A particle on a graph of eight sites and nine bonds with three leads

A particle hops with amplitude −1 along the bonds 1–2, 2–3, 2–4, 3–4, 3–5, 4–5, 4–6, 4–7, 5–8, and along semi-infinite chains: one at site 3, one at site 4 and one at site 5. The graph's sites have energies ε, and the chains' sites 0. Is the bottom of the spectrum, E₀, a bound state below the band edge −2?
  (a) ε = (0, 0, 1, 0, 2, 3, 1, 2)
  (b) ε = (0, 0, 0, 0, 0, 0, 0, 0)
  (c) ε = (2, 1, 1, 1, 1, 3, 1, 2)
  (d) ε = (1, 1, 1, 0, −1, 0, −1, 0)

Bounds are rounded outwards (lower ones down, upper ones up). Percentages come from the rounded numbers as printed.

(a) No hopping is positive, so for any positive ψ, H minus the ratios Hψ/ψ is a sum of squares. The least ratio is therefore a lower bound, even if ψ is not normalizable. Let ψ change by a factor x with each step out along a chain, where the ratio is then −x − 1/x. With x = 4/9 and ψ = (8, 21, 19, 29, 12, 6, 8, 3), Hψ on the graph is
  −21, −8 − 19 − 29 = −56, 19 − 21 − 29 − 12 − 76/9 = −463/9, −21 − 19 − 12 − 6 − 8 − 116/9 = −710/9, 24 − 19 − 29 − 3 − 16/3 = −97/3, 18 − 29 = −11, 8 − 29 = −21, 6 − 12 = −6
The least ratio is −710/261 there and −97/36 outside, so E₀ ≥ −710/261 ≥ −2.7204.

For an upper bound, take x = 4/9 and ψ = (2, 5, 5, 7, 3, 1, 2, 1). A chain at site i has the amplitudes ψᵢx, ψᵢx², …, which add ψᵢ²x²/(1 − x²) to the squared norm and −2ψᵢ²x/(1 − x²) to the energy. Over the chains Σψᵢ² = 83, so ⟨H⟩ = [−2(10 + 25 + 35 + 35 + 15 + 21 + 7 + 14 + 3) + 25 + 18 + 3 + 4 + 2 − 83·(72/65)]/[118 + 83·(16/65)] = −1093/409 ≤ −2.6723. As that is below −2, the particle binds.

Hence −2.7204 ≤ E₀ ≤ −2.6723, a gap of 7.2% of the trial state's binding energy (2.6723 − 2 = 0.6723). Numerically (uncertified) E₀ ≈ −2.6831, so the lower bound has 78% of the slack.

(b) With x = 4/11 and ψ = (6, 19, 25, 30, 22, 10, 10, 7), Hψ is
  −19, −6 − 25 − 30 = −61, −19 − 30 − 22 − 100/11 = −881/11, −19 − 25 − 22 − 10 − 10 − 120/11 = −1066/11, −25 − 30 − 7 − 8 = −70, −30, −30, −22
The least ratio is −533/165 there and −137/44 outside, so E₀ ≥ −533/165 ≥ −3.2304.

For an upper bound, take x = 1/3 and ψ = (2, 6, 8, 9, 7, 3, 3, 2). Over the chains Σψᵢ² = 194, so ⟨H⟩ = [−2(12 + 48 + 54 + 72 + 56 + 63 + 27 + 27 + 14) − 194·(3/4)]/[256 + 194·(1/8)] = −3566/1121 ≤ −3.1810. As that is below −2, the particle binds.

Hence −3.2304 ≤ E₀ ≤ −3.1810, a gap of 4.2% of the trial state's binding energy (3.181 − 2 = 1.181). Numerically E₀ ≈ −3.1855, so the lower bound has 91% of the slack.

(c) With x = 4/7 and ψ = (4, 17, 24, 28, 21, 6, 9, 5), Hψ is
  8 − 17 = −9, 17 − 4 − 24 − 28 = −39, 24 − 17 − 28 − 21 − 96/7 = −390/7, 28 − 17 − 24 − 21 − 6 − 9 − 16 = −65, 21 − 24 − 28 − 5 − 12 = −48, 18 − 28 = −10, 9 − 28 = −19, 10 − 21 = −11
The least ratio is −65/28 there and −65/28 outside, so E₀ ≥ −65/28 ≥ −2.3215.

For an upper bound, take x = 3/5 and ψ = (1, 4, 6, 7, 5, 1, 2, 1). Over the chains Σψᵢ² = 110, so ⟨H⟩ = [−2(4 + 24 + 28 + 42 + 30 + 35 + 7 + 14 + 5) + 2 + 16 + 36 + 49 + 25 + 3 + 4 + 2 − 110·(15/8)]/[133 + 110·(9/16)] = −3578/1559 ≤ −2.2950. As that is below −2, the particle binds.

Hence −2.3215 ≤ E₀ ≤ −2.2950, a gap of 9.0% of the trial state's binding energy (2.295 − 2 = 0.295). Numerically E₀ ≈ −2.3009, so the lower bound has 78% of the slack.

(d) With x = 4/11 and ψ = (3, 12, 18, 28, 29, 9, 13, 9), Hψ is
  3 − 12 = −9, 12 − 3 − 18 − 28 = −37, 18 − 12 − 28 − 29 − 72/11 = −633/11, −12 − 18 − 29 − 9 − 13 − 112/11 = −1003/11, −29 − 18 − 28 − 9 − 116/11 = −1040/11, −28, −13 − 28 = −41, −29
The least ratio is −1040/319 there and −137/44 outside, so E₀ ≥ −1040/319 ≥ −3.2602.

For an upper bound, take x = 1/3 and ψ = (1, 3, 4, 7, 7, 2, 3, 2). Over the chains Σψᵢ² = 114, so ⟨H⟩ = [−2(3 + 12 + 21 + 28 + 28 + 49 + 14 + 21 + 14) + 1 + 9 + 16 − 49 − 9 − 114·(3/4)]/[141 + 114·(1/8)] = −1990/621 ≤ −3.2045. As that is below −2, the particle binds.

Hence −3.2602 ≤ E₀ ≤ −3.2045, a gap of 4.6% of the trial state's binding energy (3.2045 − 2 = 1.2045). Numerically E₀ ≈ −3.2146, so the lower bound has 82% of the slack.